Can HeH₂³⁺ as a bent triatomic hold together at any size?

Nuclei 1–3, of charges 2, 1, 1, are fixed in the xy plane with R₁₂ = a, R₂₃ = a and an angle of 45° at 2, which the x axis bisects. An electron in ℝ³, at distances r₁, r₂, r₃ from them, has H = −½Δ − 2/r₁ − 1/r₂ − 1/r₃ in atomic units. Does its ground energy E(a), plus the nuclear repulsion, ever fall below He⁺'s −2? If the charges are multiplied by t, below which t* does some size fall under the scaled atom's −2t²?

Bounds are rounded outwards (lower ones down, upper ones up), with coefficients of −1/a² rounded up and sizes after "up to" rounded down. The gap comes from the printed bounds.

The point group is Cs, and no two sites are equivalent. The repulsion is u/a with u = 2/0.765 + 3/1, which with exact distances is between 5.61 and 5.62. So HeH₂³⁺ can be bound only where B = a(−2 − E) exceeds u.

Large a. For any vector field F, ‖∇ψ + Fψ‖² ≥ 0 shows that E is above the least value of W = potential + ½div F − ½F². Take F radial, of size Z(1 − r²/(0.38a)²), within 0.38a of each nucleus Z, and zero elsewhere. There the other charges Z′, at distances xa, attract by at most Φ/a + Gr/a², with Φ = Σ Z′/x and G = Σ Z′/(x(x − 0.38)). So W ≥ −Z²/2 − Φ/a − Gr/a² + (Z²r²/2 − 2Zr)/(0.38a)². Minimizing over r leaves −Z²/2 − Φ/a − (2 + 0.1444G/Z)²/(0.2888a²). Outside, W is harmonic, and it jumps up on leaving a sphere, so it is no lower. With exact distances and Φ and G rounded up, E is above the least of these:
site 1: Φ = 1/0.765 + 1/1 ≈ 2.31 and G = 1/(0.765×0.385) + 1/(1×0.62) ≈ 5.01, giving −2 − 2.31/a − 19.4/a²;
site 2: Φ = 3/1 ≈ 3 and G = 3/(1×0.62) ≈ 4.84, giving −0.5 − 3/a − 25.3/a²;
site 3: Φ = 2/0.765 + 1/1 ≈ 3.62 and G = 2/(0.765×0.385) + 1/(1×0.62) ≈ 8.4, giving −0.5 − 3.62/a − 35.8/a².

Small a. E rises with a (Lieb–Simon) from the united atom's −8, so B ≤ u up to a = 5.61/6 ≥ 0.93. Birman–Schwinger floors carry that on. They keep 4 shells of Sturmians a site, and overstate the attraction by giving all later shells the next one's strength, 1/5:
E(0.93) ≥ −4.52 covers a ≤ 5.61/2.52, so up to 2.2.
E(2.2) ≥ −3.2 covers a ≤ 5.61/1.2, so up to 4.6.
E(4.6) ≥ −2.89 covers a ≤ 5.61/0.89, so up to 6.3.
From 6.3 on, the large-a formula gives B ≤ 5.4 ≤ 5.61. So no size of this HeH₂³⁺ is bound. With 1, 2 and 3 shells the steps only get to 2.2, 3.5 and 4.9. It takes 3 steps with 4 shells (60 ms) and 3 steps with 6 shells (0.2 s).

Charges times t, at size a/t, have t² times the energy and t³ times the repulsion, so t* = sup B/u. (Below it the cluster beats one atom and bare nuclei, though it may still break up in other ways.) The floors below use 12 shells, or where starred Neumann bracketing with a sphere around each nucleus. Between rows E rises, and a²E lies above its chord, being a minimum of functions linear in a. That gives a ceiling on B throughout the stretch from the row before. The last column, from Gaussians, is uncertified.
a | E ≥ | B ≤ | B ≤, throughout | B ≈
0.3 | −6.634 | 1.40 | 1.80 | 1.39
0.6 | −5.378 | 2.03 | 2.03 | 2.03
0.9 | −4.560 | 2.31 | 2.31 | 2.30
1.2 | −4.008 | 2.41 | 2.42 | 2.41
1.5 | −3.624 | 2.44 | 2.46 | 2.43
1.8 | −3.348 | 2.43 | 2.46 | 2.42
2.4 | −2.998 | 2.40 | 2.50 | 2.37
3 | −2.795 | 2.39 | 2.46 | 2.34
3.6 | −2.667 | 2.41 | 2.45 | 2.33
4.8 | −2.516 | 2.48 | 2.62 | 2.31
6 | −2.434 | 2.61 | 2.69 | 2.31
7.2 | −2.385 | 2.78 | 2.82 | 2.31
9 | −2.346 | 3.12 | 3.19 | 2.31
12 | −2.281* | 3.38 | 3.70 | 2.31
15 | −2.210* | 3.15 | 3.60 | 2.31
Beyond 15, the large-a formula gives B ≤ 3.61. At a = 1.5 a Sturmian trial function has E ≤ −3.613, so B reaches 2.41. The ceiling 3.7 comes from 9 ≤ a ≤ 12, where B is really about 2.31, so most of the slack there is in the floors. So 2.41/5.62 ≤ t* ≤ 3.7/5.61, or t* is in [0.428, 0.660], a gap of 54% of the lower end.